Testing the textbook uncertainty estimate for a Coulomb potential with a 1/r⁴ core in three dimensions

(a) A particle in three dimensions has H = −∇² + V with V = 1/(4r⁴) − 4/r (ħ²/2m = 1). E₀ is its lowest energy. The kinetic energy here is at least (9/4)/⟨r²⟩. Let C be the minimum over s > 0 of F = 9/(4s²) + V(s). Prove or refute the claim E₀ ≥ C.
(b) As in (a), with V = 1/(4r⁴) − 36/r.

Bounds, including those on C, are rounded outwards (lower ones down, upper ones up). Gaps and percentages come from the rounded numbers as printed.

(a) The ground state has no node, so work among radial states. Here ∇²ψ = ψ″ + 2ψ′/r, with weight r².

Jensen's inequality would settle it if V were convex in r², but −4/r is concave in it. Here F = −4/s + 9/(4s²) + 1/(4s⁴), and
  s⁴(F + 5/3) = 5s⁴/3 − 4s³ + 9s²/4 + 1/4 = (5/3)(s² − 6s/5 − 1/10)² + (6/35)(s − 7/6)² + s²/84 ≥ 0
while F(4/3) = −3 + 81/64 + 81/1024 = −1695/1024 < −1.655. So C is at most that, and at least −5/3 > −1.667.

Take ψ = φ = r^(5/3) e^(−2r), so that ψ′/φ = 5/(3r) − 2. Averaging over the normalized φ², ⟨rⁿ⁺¹⟩/⟨rⁿ⟩ = (3n + 19)/12, so ⟨1/r⁴⟩ = 648/455, ⟨1/r²⟩ = 9/13 and ⟨1/r⟩ = 3/4. Then
  kinetic = ⟨4 − 20/(3r) + 25/(9r²)⟩ = 4 − 5 + 25/13 = 12/13
  potential = ⟨−4/r + 1/(4r⁴)⟩ = −3 + 162/455 = −1203/455
and E₀ ≤ 12/13 − 1203/455 = −783/455 < −1.720. That is less than C, so the claim is false.

A valid lower bound. For real W(r), integrating ‖ψ′ + Wψ‖² by parts gives H = A†A + U, with A = d/dr + W and U = V + div W − W², where div W = W′ + 2W/r (it is enough to treat ψ that vanish near r = 0). As A†A ≥ 0, E₀ ≥ inf U, and a number lies under U if the difference can be written with no negative term. With W = b + a/r², U = −b² + (2b − 4)/r − 2ab/r² + (1/4 − a²)/r⁴, and inf U is largest near a = −0.500 and b = 1.11. For W = 6/5 − 1/(2r²),
  div W = 12/(5r) and W² = 36/25 − 6/(5r²) + 1/(4r⁴)
  U = −36/25 − 8/(5r) + 6/(5r²)
  r²(U + 148/75) = 8r²/15 − 8r/5 + 6/5 = (8/15)(r − 3/2)² ≥ 0
so E₀ ≥ −148/75 > −1.974.

So −1.974 ≤ E₀ ≤ −1.720, a gap of 14% of the binding energy. Numerically (uncertified) E₀ ≈ −1.7711. On the same scale the lower bound misses it by 11%, and the upper by 2.9%. C ≈ −1.6586 lies above the numerical E₀ by 6.4% of that scale.

(b) Jensen's inequality would settle it if V were convex in r², but −36/r is concave in it. Here F = −36/s + 9/(4s²) + 1/(4s⁴), and
  s⁴(F + 68) = 68s⁴ − 36s³ + 9s²/4 + 1/4 = (s − 7/20)²(68s² + 58s/5 + 51/25) + 7s/1000 + 1/10000 ≥ 0
while F(1/3) = −108 + 81/4 + 81/4 = −135/2 = −67.5. So C is at most that, and at least −68.

With W = b + a/r², U = −b² + (2b − 36)/r − 2ab/r² + (1/4 − a²)/r⁴, and inf U is largest near a = −0.500 and b = 5.29. For W = 5 − 1/(2r²),
  div W = 10/r and W² = 25 − 5/r² + 1/(4r⁴)
  U = −25 − 26/r + 5/r²
  r²(U + 294/5) = 169r²/5 − 26r + 5 = (169/5)(r − 5/13)² ≥ 0
so E₀ ≥ −294/5 = −58.8. That exceeds C, so the claim is true here.

Upper bound. The mean energy of any trial state is at least E₀. Take ψ = φ = r^(7/2) e^(−21r/2), so that ψ′/φ = 7/(2r) − 21/2. Averaging over the normalized φ², ⟨rⁿ⁺¹⟩/⟨rⁿ⟩ = (n + 10)/21, so ⟨1/r⁴⟩ = 1029/16, ⟨1/r²⟩ = 49/8 and ⟨1/r⟩ = 7/3. Then
  kinetic = ⟨441/4 − 147/(2r) + 49/(4r²)⟩ = 441/4 − 343/2 + 2401/32 = 441/32
  potential = ⟨−36/r + 1/(4r⁴)⟩ = −84 + 1029/64 = −4347/64
and E₀ ≤ 441/32 − 4347/64 = −3465/64 < −54.1.

So −58.8 ≤ E₀ ≤ −54.1, a gap of 14% of the zero-point energy (34.5). Numerically (uncertified) E₀ ≈ −54.68. On the same scale the lower bound misses it by 12%, and the upper by 1.7%. C ≈ −67.83 lies below the numerical E₀ by 38% of that scale.